How small can Bk³⁹⁺ be?

The berkelium ion Bk³⁹⁺ has 58 electrons and a fixed nucleus, with H = Σᵢ(−½∇ᵢ² − 97/rᵢ) + W (continuum, nonrelativistic, atomic units), where W sums 1/rᵢⱼ over 1653 pairs. What do bounds on energies prove about ⟨Σrᵢ⟩, ⟨Σrᵢ²⟩ and ⟨Σ1/rᵢ²⟩ in an exact ground state, of energy E?

Bounds are rounded outwards (lower ones down, upper ones up), as are the two percentages that pin ⟨Σ1/rᵢ²⟩. The gap and percentages come from the printed numbers.

The Hartree–Fock determinant [Kr] 4d¹⁰ 4f¹² ³H gives E ≤ −28310. So for an observable A and any number t, a lower bound L on H + tA gives, in the ground state, t⟨A⟩ ≥ L − E ≥ L + 28310. Smearing the 58 electrons to Gaussians of width s lowers their repulsion, and their difference from a screening charge (charges q shaped like exp(−r²/a²)) has a positive Coulomb energy. Dropping that square gives Onsager's inequality W ≥ Σᵢu(rᵢ) − D, with u(r) = maxₛ[Σq erf(r/√(a² + s²))/r − 1/(√(2π)s)] and D = ΣΣqq′/√(π(a² + a′²)). That leaves independent electrons, whose lowest levels we add up. At t = 0, (q, a) = (1.8, 0.015), (5.1, 0.042), (15.7, 0.1), (35.5, 0.27) gives D ≤ 7757.86 (the unrounded sum of self-energies near 86.2, 247, 983, 1862 and cross terms near 232, 315, 267, 833, 748, 2184). At a few radii, with one term for each Gaussian and the smeared electron's self-energy last, adding the terms as rounded:

r | best s | u(r) | screened charge 97 − ru
0.01 | 0.011 | 100 + 130 + 176 + 148 − 36 = 518 | 91.8
0.02 | 0.013 | 76 + 122 + 173 + 148 − 31 = 488 | 87.2
0.05 | 0.022 | 35.7 + 88.1 + 160.2 + 146.2 − 18.1 = 412.1 | 76.4
0.1 | 0.035 | 18.0 + 50.5 + 128.4 + 140.8 − 11.4 = 326.3 | 64.4
0.2 | 0.061 | 9.0 + 25.5 + 77.3 + 123.0 − 6.5 = 228.3 | 51.3
0.5 | 0.16 | 3.60 + 10.20 + 31.39 + 69.28 − 2.49 = 111.98 | 41.0

Lower bounds on the filled levels of −½∇² − 97/r + u are 1s² −4203.37, 2s² −784.96, 2p⁶ −764.53, 3s² −240.82, 3p⁶ −230.32, 3d¹⁰ −210.19, 4s² −97.59, 4p⁶ −92.56, 4d¹⁰ −83.07, 4f¹² −70.10, so E ≥ −20951.74 − 7757.86 ≥ −28710. That gap, 400 or 1.4% of the upper bound's size, gets divided by t, so t can't be small, while a large t distorts the atom.

The virial theorem puts the kinetic energy at T ≤ 28710. Hardy's inequality gives ⟨Σ1/rᵢ²⟩ ≤ 8T ≤ 229680. Filling oscillator shells, 2 × 1.5 + 6 × 2.5 + 12 × 3.5 + 20 × 4.5 + 18 × 5.5 = 249, gives ⟨Σrᵢ²⟩ ≥ 249²/2T ≥ 1.07. Filling hydrogenic ones gives ⟨Σ1/rᵢ⟩ ≤ 2√((2/2 + 8/8 + 18/18 + 30/32)T) ≤ 673, so ⟨Σrᵢ⟩ ≥ 58²/673 ≥ 4.9. Adding tA to the one-electron potential, and refitting the screening, gives, around the best t:

A | t | L | ⟨A⟩
Σ1/rᵢ² | −0.015 | −29514 | ≤ 80267
Σ1/rᵢ² | −0.03 | −30442 | ≤ 71067
Σ1/rᵢ² | −0.07 | −33941 | ≤ 80443
Σ1/rᵢ² | 0.02 | −27783 | ≥ 26350
Σ1/rᵢ² | 0.05 | −26619 | ≥ 33820
Σ1/rᵢ² | 0.1 | −25081 | ≥ 32290
Σrᵢ | 200 | −26429 | ≥ 9.4
Σrᵢ | 500 | −23369 | ≥ 9.8
Σrᵢ | 1000 | −18790 | ≥ 9.5
Σrᵢ² | 500 | −27235 | ≥ 2.15
Σrᵢ² | 1000 | −26064 | ≥ 2.24
Σrᵢ² | 2000 | −24120 | ≥ 2.09

With the term 1000r², (q, a) = (1.4, 0.014), (5.4, 0.038), (10.3, 0.089), (40.6, 0.19) gives D ≤ 9200.77 and, per electron, the lower bounds 1s² −4156.03, 2s² −738.96, 2p⁶ −718.24, 3s² −184.87, 3p⁶ −175.76, 3d¹⁰ −159.11, 4s² 3.78, 4p⁶ 6.28, 4d⁸ 9.38, 4f¹⁴ 9.38, so H + tA ≥ −16863.22 − 9200.77 ≥ −26064. Hence ⟨Σrᵢ²⟩ ≥ (−26064 + 28310)/1000 ≥ 2.24. Compared with t = 0, this filling has 2 more in 4f, with 2 fewer in 4d.

With the term 500r, (q, a) = (1.7, 0.015), (5.6, 0.042), (13, 0.094), (37.7, 0.2) gives D ≤ 9256.51 and, per electron, the lower bounds 1s² −4145.53, 2s² −708.73, 2p⁶ −691.67, 3s² −134.51, 3p⁶ −127.05, 3d¹⁰ −113.72, 4s² 58.31, 4p⁶ 60.78, 4d¹⁰ 64.23, 4f¹² 65.99, so H + tA ≥ −14111.58 − 9256.51 ≥ −23369. Hence ⟨Σrᵢ⟩ ≥ (−23369 + 28310)/500 ≥ 9.8.

The term −0.03/r² lowers the effective l of s states to √(¼ − 0.06) − ½ = −0.064. Then (q, a) = (1.6, 0.013), (5.6, 0.04), (14.8, 0.1), (35.8, 0.26) gives D ≤ 7859.81 and, per electron, the lower bounds 1s² −4855.10, 2s² −853.43, 2p⁶ −782.27, 3s² −256.11, 3p⁶ −233.76, 3d¹⁰ −211.48, 4s² −102.17, 4p⁶ −93.65, 4d¹⁰ −83.46, 4f¹² −70.06, so H + tA ≥ −22581.82 − 7859.81 ≥ −30442. Hence ⟨Σ1/rᵢ²⟩ ≤ (−30442 + 28310)/(−0.03) ≤ 71067.

For comparison, per electron in the determinant's (not canonical) orbitals:

subshell | ⟨1/r²⟩ | ⟨r⟩ | ⟨r²⟩
1s | 18638 | 0.0156 | 0.000324
2s | 2125 | 0.0650 | 0.00495
2p | 710 | 0.0548 | 0.00363
3s | 507 | 0.161 | 0.0294
3p | 170 | 0.152 | 0.0267
3d | 99.7 | 0.131 | 0.0201
4s | 148 | 0.332 | 0.124
4p | 49.4 | 0.330 | 0.123
4d | 28.2 | 0.322 | 0.118
4f | 18.0 | 0.299 | 0.102
sum over all 58 | 49907 | 12.5 | 3.84

So ⟨Σ1/rᵢ²⟩, of which 1s supplies 75%, is pinned between 67% and 143% of the determinant's value. The bound on ⟨Σrᵢ⟩ reaches 78% (from T alone, 39%), and that on ⟨Σrᵢ²⟩, of which 4f supplies 32%, reaches 58% (from T alone, 28%). Neither gets an upper bound, since for t < 0 the energy is unbounded below.